A particle in a wavy disc with the harmonics 4 and 5

A hard wall follows (1.5ρ cos t, ρ sin t), with ρ = 1 − 0.05 cos 4t + 0.05 cos 5t. Bound the lowest eigenvalue λ of the continuum −∇² inside.

Bounds, including those on the sums u and v, are rounded outwards (lower ones down, upper ones up). Percentages come from the printed bounds.

The area is 1.50375π, so Faber–Krahn gives λ ≥ 3.845. In polar coordinates, these two sums solve −∇²ψ = k²ψ exactly, for k = 2.03 and 2.09:

u = J₀(2.03r) + 0.02 J₁(2.03r) cos θ + 0.67 J₂(2.03r) cos 2θ − 0.26 J₃(2.03r) cos 3θ − 0.7 J₄(2.03r) cos 4θ + 2.8 J₅(2.03r) cos 5θ
v = J₀(2.09r) + 0.09 J₁(2.09r) cos θ + 0.64 J₂(2.09r) cos 2θ − 0.22 J₃(2.09r) cos 3θ − 0.58 J₄(2.09r) cos 4θ + 2.4 J₅(2.09r) cos 5θ

Along the part of the wall that symmetry doesn't repeat, with each term rounded to four decimals and left out if that gives zero:

t | r, θ | u on the wall | v on the wall
0° | 1.500, 0.0° | −0.2749 + 0.0064 + 0.3259 − 0.0824 − 0.0967 + 0.1282 = 0.0065 | −0.3024 + 0.0258 + 0.3108 − 0.0731 − 0.0873 + 0.1241 = −0.0021
15° | 1.454, 10.1° | −0.2433 + 0.0070 + 0.3049 − 0.0674 − 0.0669 + 0.0714 = 0.0057 | −0.2730 + 0.0287 + 0.2921 − 0.0600 − 0.0605 + 0.0691 = −0.0036
30° | 1.366, 21.1° | −0.1742 + 0.0078 + 0.2365 − 0.0314 − 0.0073 − 0.0227 = 0.0087 | −0.2074 + 0.0328 + 0.2284 − 0.0281 − 0.0066 − 0.0221 = −0.0030
45° | 1.293, 33.7° | −0.1088 + 0.0077 + 0.1190 + 0.0120 + 0.0428 − 0.0665 = 0.0062 | −0.1439 + 0.0330 + 0.1157 + 0.0108 + 0.0389 − 0.0647 = −0.0102
60° | 1.203, 49.1° | −0.0191 + 0.0067 − 0.0419 + 0.0450 + 0.0458 − 0.0204 = 0.0161 | −0.0554 + 0.0291 − 0.0410 + 0.0406 + 0.0418 − 0.0199 = −0.0048
75° | 1.065, 68.1° | 0.1313 + 0.0042 − 0.1874 + 0.0369 − 0.0013 + 0.0267 = 0.0104 | 0.0957 + 0.0185 − 0.1849 + 0.0335 − 0.0012 + 0.0261 = −0.0123
90° | 0.950, 90.0° | 0.2653 − 0.2255 − 0.0209 = 0.0189 | 0.2323 − 0.2237 − 0.0192 = −0.0106
105° | 0.965, 111.9° | 0.2479 − 0.0043 − 0.1661 − 0.0290 − 0.0009 − 0.0168 = 0.0308 | 0.2145 − 0.0193 − 0.1647 − 0.0264 − 0.0009 − 0.0165 = −0.0133
120° | 1.146, 130.9° | 0.0417 − 0.0070 − 0.0401 − 0.0404 + 0.0388 + 0.0163 = 0.0093 | 0.0054 − 0.0307 − 0.0393 − 0.0365 + 0.0355 + 0.0160 = −0.0496
135° | 1.384, 146.3° | −0.1886 − 0.0068 + 0.1232 − 0.0137 + 0.0531 + 0.0892 = 0.0564 | −0.2212 − 0.0283 + 0.1189 − 0.0122 + 0.0482 + 0.0866 = −0.0080
150° | 1.487, 158.9° | −0.2663 − 0.0062 + 0.2417 + 0.0367 − 0.0095 + 0.0325 = 0.0289 | −0.2944 − 0.0250 + 0.2308 + 0.0326 − 0.0086 + 0.0315 = −0.0331
165° | 1.416, 169.9° | −0.2146 − 0.0076 + 0.3030 + 0.0642 − 0.0616 − 0.0637 = 0.0197 | −0.2460 − 0.0314 + 0.2914 + 0.0573 − 0.0559 − 0.0618 = −0.0464
180° | 1.350, 180.0° | −0.1601 − 0.0086 + 0.3170 + 0.0680 − 0.0697 − 0.0818 = 0.0648 | −0.1938 − 0.0362 + 0.3066 + 0.0609 − 0.0634 − 0.0795 = −0.0054

A fine grid with a bound on the second derivative proves u ≥ 0.0055 and v ≤ −0.0020 on the whole wall. As v(0) = 1, a nodal domain of v lies inside, so λ ≤ 2.09² = 4.3681. If u were negative somewhere inside, that nodal domain would have the level 2.03², and so by Faber–Krahn an area of at least 1.403π. For r ≤ 0.35, |Jₘ(x)| ≤ (x/2)ᵐ/m! gives u ≥ J₀(0.7105) − 0.052 > 0. The remaining area 1.38125π is too small. So u is positive, and by Barta λ ≥ 2.03² = 4.1209. Linear programs for the coefficients, which must leave a margin for the gaps in the grid, give:

highest order | lower | upper | gap/upper | time
0 | 2.57 | 6.61 | 61% | 0.2 s
1 | 2.59 | 6.41 | 60% | 0.3 s
2 | 3.67 | 4.72 | 22% | 0.3 s
4 | 3.88 | 4.63 | 16% | 0.6 s
7 | 4.17 | 4.34 | 3.9% | 0.8 s
11 | 4.230 | 4.280 | 1.2% | 1.2 s
17 | 4.245 | 4.265 | 0.47% | 1.6 s

The best lower bound, 4.245, beats Faber–Krahn by 10%.